Two qubits with antisymmetric exchange, and two modes with transverse coupling

With Pauli matrices X, Y, Z and untruncated oscillators a and b, in units of a's quantum,
H = −0.5(X₁Z₂ − Z₁X₂) + a†a + 2b†b + 0.4(X₁ + X₂)(a + a†) + 0.4X₁(b + b†).
Bound the ground energy E from below, by sums of squares and by constraints on the ground state's moments.

Bounds are rounded outwards (lower ones down, upper ones up). Gaps and percentages come from the printed numbers, unless stated otherwise.

H is real and commutes with Y₁Y₂(−1)^(a†a + b†b). A Ritz state with up to 10 quanta gives E ≤ −1.26830922, which is S ≈ 0.268 below the uncoupled level at −1.000. Dropping the squares A†A with A = 0.4(X₁ + X₂) + a and 2A†A with A = 0.2X₁ + b leaves −0.4 − 0.32X₁X₂ − 0.5(X₁Z₂ − Z₁X₂), so E ≥ −1.4500, a gap of 0.68 S.

Any other squares A†A may be dropped too, if what remains acts on the qubits alone. Letting A combine a, a†, b, b† and qubit operators of the same symmetry gives −1.2810, closing 93% of that gap. Further terms in A, the best pair first, with the runners-up in brackets:
X₁X₂a and X₁X₂a†: −1.2724, 98% closed (in their place, the pair with Z₁X₂a would reach about −1.2729 and that with Y₁Y₂a −1.2735).
Z₁X₂b and Z₁X₂b†: −1.2698, 99% closed (in their place, the pair with iY₁b would reach about −1.2701 and that with Y₁Y₂b −1.2709).
Z₁Z₂a and Z₁Z₂a†: −1.26882, 99.7% closed (in their place, the pair with Y₁Y₂a would reach about −1.26909 and that with X₁Z₂a −1.26939).

Pruned and rounded, such a certificate is H = R + Σ Qᵢⱼvᵢ†vⱼ, with Q positive semidefinite and given by its lower triangle:
v = (X₁, Z₁, X₂, iX₁Y₂, iY₁X₂, a, a†, b, b†),
Q = [0.37; 0.033, 0.028; 0.088, 0.035, 0.362; 0.009, 0.031, 0.246, 0.186; −0.218, −0.058, −0.07, −0.031, 0.198; 0.338, −0.041, 0.286, 0.087, −0.088, 0.924; 0.062, 0.041, 0.114, 0.087, −0.088, 0, 0.076; 0.354, −0.015, −0.014, 0.007, −0.046, −0.022, −0.007, 1.988; 0.046, 0.015, 0.014, 0.007, −0.046, 0.007, 0.022, 0, 0.012].
Expanding reproduces H's terms with oscillators, for example:
X₁a: 0.338 + 0.062 = 0.4
X₂a: 0.286 + 0.114 = 0.4
X₁b: 0.354 + 0.046 = 0.4
a†a: 0.924 + 0.076 = 1
b†b: 1.988 + 0.012 = 2
Z₁a: −0.041 + 0.041 = 0
Z₁b: −0.015 + 0.015 = 0
X₂b: −0.014 + 0.014 = 0
iX₁Y₂a: −0.087 + 0.087 = 0
iY₁X₂a: 0.088 − 0.088 = 0
What remains is R = −1.232 − 0.06X₁X₂ − 0.008X₁Z₂ + 0.062(Y₁Y₂ + Z₁Z₂) − 0.006Z₁X₂, whose lowest eigenvalue gives E ≥ −1.297. This short version closes 84% of the first gap.

Allowing every A that is linear in the oscillators is the same as minimizing ⟨H⟩ over moments of degree 2 with all ⟨A†A⟩ ≥ 0, and gives −1.26842. An eigenstate also has ⟨[H, O]⟩ = 0, which that optimum violates. Of the most violated cases, these four gain most, with shares from unrounded bounds:
[H, X₁X₂b²] = −0.8X₂b + i(Y₁b² − Y₂b²) − 4X₁X₂b² has the mean 0.0029. Imposed alone, it closes under 1% of what is left.
[H, Z₂a] = −0.4iY₂ − 0.4X₁Z₂ − Z₂a − iZ₁Y₂a − 0.8i(Y₂a² + Y₂a†a) has the mean 9.4e-4. Imposed alone, it closes under 1% of what is left.
[H, Z₁a] = −0.4iY₁ − 0.4Z₁X₂ − Z₁a + iY₁Z₂a − 0.8i(Y₁a² + Y₁a†a + Y₁ab + Y₁b†a) has the mean 9.9e-4. Imposed alone, it closes under 1% of what is left.
[H, X₂a] = −0.4 − 0.4X₁X₂ − X₂a − iX₁Y₂a has the mean 7.9e-4. Imposed alone, it closes under 1% of what is left.
A ground state has ⟨O†[H, O]⟩ ≥ 0 as well, since O cannot lower its energy. The cases that limit the fourth moments are
O = a²: ⟨0.8(X₁a†²a + X₂a†²a) + 2a†²a²⟩ ≤ 0.
O = ab: ⟨0.4(X₁a†b†a + X₁a†b†b + X₂a†b†b) + 3a†b†ab⟩ ≤ 0.
O = b²: ⟨0.8X₁b†²b + 4b†²b²⟩ ≤ 0.

In the table O runs over the products whose commutator fits the degree, and ⟨Oᵢ†[H, Oⱼ]⟩ is a positive matrix.
constraints | moments | lower bound | gap/S | time
degree 2: squares | 65 | −1.26842 | 4.1e-4 | 20 ms
and [H, O] | 65 | −1.268369 | 2.2e-4 | 20 ms
and O†[H, O] | 65 | −1.268368 | 2.2e-4 | 70 ms
degree 4: squares alone | 291 | −1.26842 | 4.1e-4 | 0.3 s
and O†[H, O] for O = a², ab, b² | 291 | −1.2683148 | 2.1e-5 | 0.3 s
and [H, O] | 291 | −1.2683119 | 1.0e-5 | 0.4 s
and O†[H, O] | 291 | −1.26830955* | 1.2e-6 | 0.9 s
*Proved, but the solver was too inaccurate to tell whether these constraints give more.
Squares of degree 4 alone gain nothing, as their quartic terms cannot cancel. The solver's residuals are bounded with the ground state's ‖aᵏψ‖ ≤ 0.8ᵏ and ‖bᵏψ‖ ≤ 0.2ᵏ, which follow from taking those powers for O. Maximizing ⟨H⟩ under the last row's constraints gives E ≤ −1.2683089 with no trial state.

With ⟨H⟩ held below the Ritz bound, the sixth row encloses these moments of the equal mixture of ground states:
moment | first row's optimum (uncertified) | proved
⟨X₁Z₂⟩ | 0.848 | [0.8482, 0.8484]
⟨Z₁X₂⟩ | −0.814 | [−0.8138, −0.8137]
⟨X₁a⟩ | −0.354 | [−0.3534, −0.3533]
⟨X₂a⟩ | −0.348 | [−0.3473, −0.3472]
⟨X₁b⟩ | −0.148 | [−0.1475, −0.1474]
⟨a²⟩ | 0.281 | [0.2802, 0.2803]
⟨a†a⟩ | 0.197 | [0.1962, 0.1963]
⟨b†b⟩ | 0.022 | [0.0224, 0.0225]